Testing a local energy checked on a grid for a cubic potential in three dimensions

(a) A particle in three dimensions has H = −∇² + V with V = 2r³ (ħ²/2m = 1). E₀ is its lowest energy. The ground state has no node, so work among radial states. Here ∇²ψ = ψ″ + 2ψ′/r, with weight r². Let C be the least value of Hξ/ξ at r = 1, 2 and 3, where ξ > 0 has −ξ′/ξ = 3r/2. Prove or refute the claim E₀ ≥ C.
(b) A particle in three dimensions has H = −∇² + V with V = 2r³ (ħ²/2m = 1). E₀ is its lowest energy with angular momentum ℓ = 1. Writing ψ = rYf(r), with Y a spherical harmonic, makes f a radial function in 5 dimensions, with ∇²f = f″ + 4f′/r and weight r⁴. Let C be the least value of Hξ/ξ at r = 1, 2 and 3, where ξ > 0 stands for f and has −ξ′/ξ = 2r. Prove or refute the claim E₀ ≥ C.
(c) A particle in three dimensions has H = −∇² + V with V = 2r³ (ħ²/2m = 1). E₀ is its lowest energy with angular momentum ℓ = 3. Writing ψ = r³Yf(r), with Y a spherical harmonic, makes f a radial function in 9 dimensions, with ∇²f = f″ + 8f′/r and weight r⁸. Let C be the least value of Hξ/ξ at r = 1, 2 and 3, where ξ > 0 stands for f and has −ξ′/ξ = 2r. Prove or refute the claim E₀ ≥ C.

Bounds are rounded outwards (lower ones down, upper ones up). Gaps and percentages come from the rounded numbers as printed.

(a) The local energy is 2r³ + 9/2 − 9r²/4, with the values
  r = 1: 2 − 9/4 + 9/2 = 17/4
  r = 2: 16 − 9 + 9/2 = 23/2
  r = 3: 54 − 81/4 + 9/2 = 153/4
so C = 17/4 = 4.25. But at r = 2/3 it is 16/27 − 1 + 9/2 = 221/54, which is lower, so Barta's inequality with ξ does not give C.

For real W(r), integrating ‖ψ′ + Wψ‖² by parts gives H = A†A + U, with A = d/dr + W and U = V + div W − W², where div W = W′ + 2W/r (it is enough to treat ψ that vanish near r = 0). As A†A ≥ 0, E₀ ≥ inf U, and a number lies under U if the difference can be written with no negative term. With W = kr + b + a/r, U = 2r³ − k²r² − 2bkr − 2ak − b² + 3k + (2b − 2ab)/r + (a − a²)/r², and inf U is largest near a = 0.0993, b = −0.377 and k = 2.02. For W = 2r − 2/5 + 1/(8r),
  div W = 6 − 4/(5r) + 1/(8r²) and W² = 4r² − 8r/5 + 33/50 − 1/(10r) + 1/(64r²)
  U = 2r³ − 4r² + 8r/5 + 267/50 − 7/(10r) + 7/(64r²)
  r²(U − 3447/800) = 2r⁵ − 4r⁴ + 8r³/5 + 33r²/32 − 7r/10 + 7/64 = (r − 1)²[(r − 1/3)²(2r + 9161/9600) + (1083/3200)(r − 17/171)²] + 13r⁴/320 ≥ 0
so E₀ ≥ 3447/800 > 4.308. That exceeds C, so the claim is true here.

Upper bound. The mean energy of any trial state is at least E₀. The state ψ = e^(−a²r²/2) has ⟨rⁿ⁺²⟩/⟨rⁿ⟩ = (n + 3)/(2a²) and ⟨r⟩ = 2/(√π·a), and kinetic energy 3a²/2. So ⟨H⟩ = 3a²/2 + 8/(√π·a³), which has a minimum near a = 1.35, and a = 4/3 gives E₀ ≤ 8/3 + 27/(8√π) < 4.571.

So 4.308 ≤ E₀ ≤ 4.571, a gap of 5.8% of the zero-point energy. Numerically (uncertified) E₀ ≈ 4.5530. On the same scale the lower bound misses it by 5.4%, and the upper by 0.40%. C = 4.25 lies below the numerical E₀ by 6.7% of that scale.

(b) The local energy is 2r³ + 10 − 4r², with the values
  r = 1: 2 − 4 + 10 = 8
  r = 2: 16 − 16 + 10 = 10
  r = 3: 54 − 36 + 10 = 28
so C = 8. But at r = 3/2 it is 27/4 − 9 + 10 = 31/4, which is lower, so Barta's inequality with ξ does not give C.

For real W(r), integrating ‖f′ + Wf‖² by parts gives H = A†A + U, with A = d/dr + W and U = V + div W − W², where div W = W′ + 4W/r (it is enough to treat f that vanish near r = 0). With W = kr + b + a/r, U = 2r³ − k²r² − 2bkr − 2ak − b² + 5k + (4b − 2ab)/r + (3a − a²)/r², and inf U is largest near a = 0.343, b = −0.965 and k = 2.48. For W = 5r/2 − 1 + 3/(8r),
  div W = 25/2 − 4/r + 9/(8r²) and W² = 25r²/4 − 5r + 23/8 − 3/(4r) + 9/(64r²)
  U = 2r³ − 25r²/4 + 5r + 77/8 − 13/(4r) + 63/(64r²)
  r²(U − 6943/864) = 2r⁵ − 25r⁴/4 + 5r³ + 1373r²/864 − 13r/4 + 63/64 = (r − 4/3)²[2r(r − 1/2)² + (13/12)(r − 9/13)² + 41/1248] + 5/1728 ≥ 0
so E₀ ≥ 6943/864 > 8.035. That exceeds C, so the claim is true here.

Upper bound. The state f = e^(−a²r²/2) has ⟨rⁿ⁺²⟩/⟨rⁿ⟩ = (n + 5)/(2a²) and ⟨r⟩ = 8/(3√π·a), and kinetic energy 5a²/2. So ⟨H⟩ = 5a²/2 + 16/(√π·a³), which has a minimum near a = 1.40, and a = 7/5 gives E₀ ≤ 49/10 + 2000/(343√π) < 8.190.

So 8.035 ≤ E₀ ≤ 8.190, a gap of 1.9% of the height above the bottom of the well. Numerically (uncertified) E₀ ≈ 8.1702. On the same scale the lower bound misses it by 1.7%, and the upper by 0.24%. C = 8 lies below the numerical E₀ by 2.1% of that scale.

(c) The local energy is 2r³ + 18 − 4r², with the values
  r = 1: 2 − 4 + 18 = 16
  r = 2: 16 − 16 + 18 = 18
  r = 3: 54 − 36 + 18 = 36
so C = 16. But at r = 3/2 it is 27/4 − 9 + 18 = 63/4, which is lower, so Barta's inequality with ξ does not give C.

For real W(r), integrating ‖f′ + Wf‖² by parts gives H = A†A + U, with A = d/dr + W and U = V + div W − W², where div W = W′ + 8W/r (it is enough to treat f that vanish near r = 0). With W = kr + b + a/r, U = 2r³ − k²r² − 2bkr − 2ak − b² + 9k + (8b − 2ab)/r + (7a − a²)/r², and inf U is largest near a = 0.852, b = −1.80 and k = 2.95. For W = 23r/8 − 13/8 + 3/(4r),
  div W = 207/8 − 13/r + 21/(4r²) and W² = 529r²/64 − 299r/32 + 445/64 − 39/(16r) + 9/(16r²)
  U = 2r³ − 529r²/64 + 299r/32 + 1211/64 − 169/(16r) + 75/(16r²)
  r²(U − 129/8) = 2r⁵ − 529r⁴/64 + 299r³/32 + 179r²/64 − 169r/16 + 75/16 = (r − 1)²[(r − 3/2)²(2r + 11/15) + (961/960)(r − 54/31)²] ≥ 0
so E₀ ≥ 129/8 = 16.125. That exceeds C, so the claim is true here.

Upper bound. The state f = e^(−a²r²/2) has ⟨rⁿ⁺²⟩/⟨rⁿ⟩ = (n + 9)/(2a²) and ⟨r⟩ = 128/(35√π·a), and kinetic energy 9a²/2. So ⟨H⟩ = 9a²/2 + 256/(7√π·a³), which has a minimum near a = 1.47, and a = 22/15 gives E₀ ≤ 242/25 + 108000/(9317√π) < 16.220.

So 16.125 ≤ E₀ ≤ 16.220, a gap of 0.59% of the height above the bottom of the well. Numerically (uncertified) E₀ ≈ 16.1950. On the same scale the lower bound misses it by 0.43%, and the upper by 0.15%. C = 16 lies below the numerical E₀ by 1.2% of that scale.